The transverse-field Ising model on a 14-site fragment of the simple cubic lattice, at Γ = 1.5

With Pauli matrices on 14 sites, H = C − Γ Σ Xᵢ and C = Σ J ZᵢZⱼ over 19 bonds:
J = −1 on 1–3, 1–8, 2–5, 2–9, 3–4, 3–6, 3–10, 4–5, 4–11, 5–7, 5–12, 6–13, 7–14, 8–10, 9–12, 10–11, 10–13, 11–12, 12–14
Bound the lowest energy E₀.

Bounds are rounded outwards (lower ones down, upper ones up), and the values g(b) are rounded down before they are summed. Errors come from the printed bounds.

C is least, −19, in 2 configurations, such as all up. So −19 − 14×1.5 = −40 ≤ E₀ ≤ −21, the energy with every X = 1. Give each site half of its bonds' energy, of size at most ½Σ|J|. Xᵢ anticommutes with that, so E₀ ≥ −8×√(1.5² + 1²) − 2×√(1.5² + 1.5²) − 4×√(1.5² + 2²) ≥ −28.665.

No off-diagonal element is positive, so E₀ ≥ min Hψ/ψ over configurations, for any ψ > 0 (Barta). Take ψ = r^(C/2) with r = 0.748. If flipping site i raises C by 2bᵢ, then Hψ/ψ = Σ g(bᵢ) with g(b) = −b/2 − 1.5×0.748ᵇ, which is at least −2.47 at b = 4, −2.128 at 3, −1.84 at 2, −1.622 at 1, −1.5 at 0, −1.506 at −1, −1.681 at −2, −2.085 at −3, −2.792 at −4. The worst configuration at each value of C:
C | configurations | down spins of the worst | Hψ/ψ
−19 | 2 | {} | 4g(4) + 2g(3) + 8g(2) ≥ −28.856
−15 | 28 | {1} | 3g(4) + 2g(3) + 7g(2) + g(0) + g(−2) ≥ −27.727
−13 | 8 | {4} | 2g(4) + 10g(2) + g(1) + g(−3) ≥ −27.047
−11 | 230 | {3} | 2g(4) + g(3) + 7g(2) + g(1) + 2g(0) + g(−4) ≥ −27.362
−9 | 168 | {1,4} | 2g(4) + 7g(2) + g(1) + 2g(0) + g(−2) + g(−3) ≥ −26.208
−7 | 1008 | {3,8} | 2g(4) + g(3) + 5g(2) + g(1) + 2g(0) + 2g(−2) + g(−4) ≥ −27.044
−5 | 1146 | {4,10} | g(4) + 7g(2) + 3g(0) + g(−1) + g(−3) + g(−4) ≥ −26.233
−3 | 2774 | {1,6,10} | 2g(4) + g(3) + 4g(2) + g(1) + 5g(−2) + g(−4) ≥ −27.247
−1 | 2828 | {1,4,10} | g(4) + 6g(2) + g(0) + g(−1) + 3g(−2) + g(−3) + g(−4) ≥ −26.436
1 | 2828 | {1,2,6,10} | g(4) + g(3) + 3g(2) + g(1) + g(0) + 6g(−2) + g(−4) ≥ −26.118
3 | 2774 | {1,4,6,10} | g(4) + 5g(2) + g(−1) + 4g(−2) + g(−3) + 2g(−4) ≥ −27.569
5 | 1146 | {1,6,10,12} | g(3) + 3g(2) + 2g(0) + g(−1) + 5g(−2) + 2g(−4) ≥ −26.143
7 | 1008 | {1,2,4,6,10} | g(4) + 2g(2) + 2g(0) + g(−1) + 5g(−2) + g(−3) + 2g(−4) ≥ −26.73
9 | 168 | {1,2,6,10,12} | g(3) + g(2) + 2g(0) + g(−1) + 7g(−2) + 2g(−4) ≥ −25.825
11 | 230 | {1,4,6,10,12} | 2g(2) + 3g(0) + 4g(−2) + 2g(−3) + 3g(−4) ≥ −27.45
13 | 8 | {1,2,6,7,10,12} | g(3) + g(−1) + 10g(−2) + 2g(−4) ≥ −26.028
15 | 28 | {1,2,4,6,10,12} | g(2) + g(0) + 7g(−2) + 2g(−3) + 3g(−4) ≥ −27.653
19 | 2 | {1,2,4,6,7,10,12} | 8g(−2) + 2g(−3) + 4g(−4) ≥ −28.786
So Barta's bound is E₀ ≥ −28.856.

The eigenvector certifies −25.54302 ≤ E₀ ≤ −25.54301. It has mean X ≈ 0.65, and weight ≈ 0.19 on the 2 minima of C. Optimized Barta and Rayleigh bounds, with sizes counted after symmetry, and errors from that upper end relative to the 4.54301 that it gains below −21:
  log ψ ∝ C (1 parameter): −28.839 (73%) and −24.934 (13%)
  a weight per bond (5 parameters): −28.400 (63%) and −24.968 (13%)
  + ZᵢZⱼ at distance 2 (10 parameters): −26.518 (21%) and −25.376 (3.7%)
  + all ZᵢZⱼ (17 parameters): −26.167 (14%) and −25.468 (1.7%)
  + any function of each bᵢ (20 parameters, 0.1 s): −25.900 (7.9%) and −25.502 (0.90%)
Minimizing ⟨H⟩ subject only to ⟨O†O⟩ ≥ 0 needs no enumeration. It gives −26.110 (12%; 54 moments) with O spanned by 1 and single Paulis, −26.110 (12%; 104 moments) with bond ZZ too and −25.645 (2.2%; 584 moments, 0.6 s) with all bond strings.

The two simple lower bounds at other fields, each retuned:
Γ | anticommutation ≥ | r | Barta ≥ | E₀ ≤
0.25 | −19.35 | 0.455 | −19.51 | −19.17
1 | −23.87 | 0.6762 | −24.12 | −21.86
3 | −46.43 | 0.8523 | −46.49 | −43.70
10 | −141.42 | 0.9514 | −141.43 | −140.47